Free energy of the hard-core lattice gas on a two-dimensional net with coordination 4

The infinite net has sites A, B, C and D in each cell (x,y). The bonds are A–B, A–C, A–D, A–D(0,−1), B–C(1,0), B–C(1,−1), B–D, C–D and their translates, where a bare letter means cell 0. Each site holds n = 0 or 1 particles. The Boltzmann weight has a factor (1 − nᵢnⱼ) for each bond and 2^nᵢ for each site. Z sums these weights on a box of N sites with free boundaries. Bound p = lim (ln Z)/N, which is −βf per site.

Bounds are rounded outwards (lower ones down, upper ones up). Gaps and percentages come from the printed numbers.

Label sublattices by x mod 2, and give the states 0, 1 independent probabilities (1, 0) on A, B₀, C₀ and D₁; (1/3, 2/3) on B₁, C₁ and D₀, which breaks no exclusion. By Gibbs–Bogoliubov, p is at least any state's entropy plus its mean log weight, here 0.2387 + (1/4) ln 2, so p ≥ 0.4119.

Order the sites by y, then x, then letter, and write the weight as a product of one factor W per site, which depends on that site and on a few earlier ones, its shield. Summing over the last site turns its W into a number R(shield), and so on backwards, so each site multiplies Z by between min R and max R. Moving a positive factor from some sites in one W to their translates in another leaves p unchanged, and can make R more even. Each site is numbered 0, and its shield 1, 2, … is the first k of its list, but always includes those before the semicolon, with which it interacts.
A: D(0,−1); B(−1,0), C(1,−1), D(−1,0), D(1,−1), C(2,−1), C(−1,0), D(2,−1), D(−2,0), C(3,−1)
B: A, C(1,−1); D(1,−1), B(−1,0), C(2,−1), D(−1,0), D(2,−1), C(3,−1), C(−1,0), D(−2,0)
C: A, B(−1,0); B, D(−1,0), C(−1,0), D(−2,0), D(1,−1), C(2,−1), C(−2,0), D(2,−1)
D: C, B, A; D(−1,0), D(1,−1), C(2,−1), C(−1,0), D(2,−1), D(−2,0), C(3,−1)
States that break an exclusion within the shield cannot occur, and are left out.

With nothing moved, only the sites that interact with site 0 matter.
A: W = (1 − n₀n₁) · 2^n₀, so R(0) = 1 + 2 = 3, R(1) = 1.
B: W = (1 − n₀n₁)(1 − n₀n₂) · 2^n₀, so R(00) = 1 + 2 = 3, R(01) = R(10) = R(11) = 1.
C: W = (1 − n₀n₁)(1 − n₀n₂) · 2^n₀, so R(00) = 1 + 2 = 3, R(01) = R(10) = R(11) = 1.
D: With the exclusion already obeyed on 1–3 and 2–3, W = (1 − n₀n₁)(1 − n₀n₂)(1 − n₀n₃) · 2^n₀, so R(000) = 1 + 2 = 3, and otherwise R = 1.
Hence 1 × 1 × 1 × 1 ≤ e^(4p) ≤ 3 × 3 × 3 × 3, and 0.000 ≤ p ≤ 1.099.

At k = 1, move factors from 1 of A to 0 of D; 1 of B to 0 of A; 2 of B to 0 of C; 1 of C to 0 of A; 2 of C to 0 of B; 3 of D to 0 of A; 2 of D to 0 of B and 1 of D to 0 of C.
A: W = (1 − n₀n₁) · 2^n₀ · (5/3)^n₁ · (5/7)^(2n₀) · (2/3)^n₀, so R(0) = 1 + 100/147 = 247/147, R(1) = 5/3.
B: W = (1 − n₀n₁)(1 − n₀n₂) · 2^n₀ · (7/5)^(−n₀ + n₁ + n₂) · (2/3)^n₀, so R(00) = 1 + 20/21 = 41/21, R(01) = R(10) = 7/5, R(11) = 49/25.
C: W = (1 − n₀n₁)(1 − n₀n₂) · 2^n₀ · (5/7)^(n₀ − n₁ − n₂) · (2/3)^n₀, so R(00) = 1 + 20/21 = 41/21, R(01) = R(10) = 7/5, R(11) = 49/25.
D: With the exclusion already obeyed on 1–3 and 2–3, W = (1 − n₀n₁)(1 − n₀n₂)(1 − n₀n₃) · 2^n₀ · (3/5)^n₀ · (3/2)^(n₁ + n₂ + n₃), so R(000) = 1 + 6/5 = 11/5, R(001) = R(010) = R(100) = 3/2, R(110) = 9/4.
Hence 5/3 × 7/5 × 7/5 × 3/2 ≤ e^(4p) ≤ 247/147 × 49/25 × 49/25 × 9/4, and 0.397 ≤ p ≤ 0.669.

Next, arbitrary moved factors are optimized for each side separately, the lower one by a local search. The upper bound is then the Markov entropy decomposition, which replaces the entropy per site by that of a site given its shield. Gaps are relative to Δ ≈ 0.544, the midpoint of the best bounds.
k | shield states | p ≥ | p ≤ | gap/Δ | time
1 | 15 | 0.513 | 0.633 | 22% | 0.07 s
2 | 17 | 0.513 | 0.606 | 17% | 0.07 s
3 | 25 | 0.524 | 0.557 | 6.1% | 0.08 s
4 | 43 | 0.538 | 0.554 | 2.9% | 0.08 s
6 | 142 | 0.5423 | 0.5453 | 0.55% | 0.1 s
8 | 408 | 0.5430 | 0.5443 | 0.24% | 0.3 s
10 | 1,350 | 0.54356 | 0.54387 | 0.057% | 3 s

The Bethe approximation, 0.5666, lies 4.2% of Δ above the best upper bound. At k = 8, the upper bound is 1.099 with nothing moved, 0.6327 with one-site factors, 0.5478 with pairs and 0.5443 with triples, as with all factors.

The local distribution that attains the k = 10 upper bound has, uncertified, ⟨nᵢ⟩ = 0.239, against 0.250 in the product state. With the weight 2^(nᵢ) changed to w^(nᵢ), w = 40/21 gives p ≤ 0.53228 and w = 21/10 gives p ≤ 0.55557. As p is convex in ln w, with slope ⟨nᵢ⟩, chords to p ≥ 0.54356 prove 0.231 ≤ ⟨nᵢ⟩ ≤ 0.247, averaged over sites. For the entropy s = p − ⟨nᵢ⟩ ln(2) that means 0.372 ≤ s ≤ 0.384, out of ln 2 = 0.693.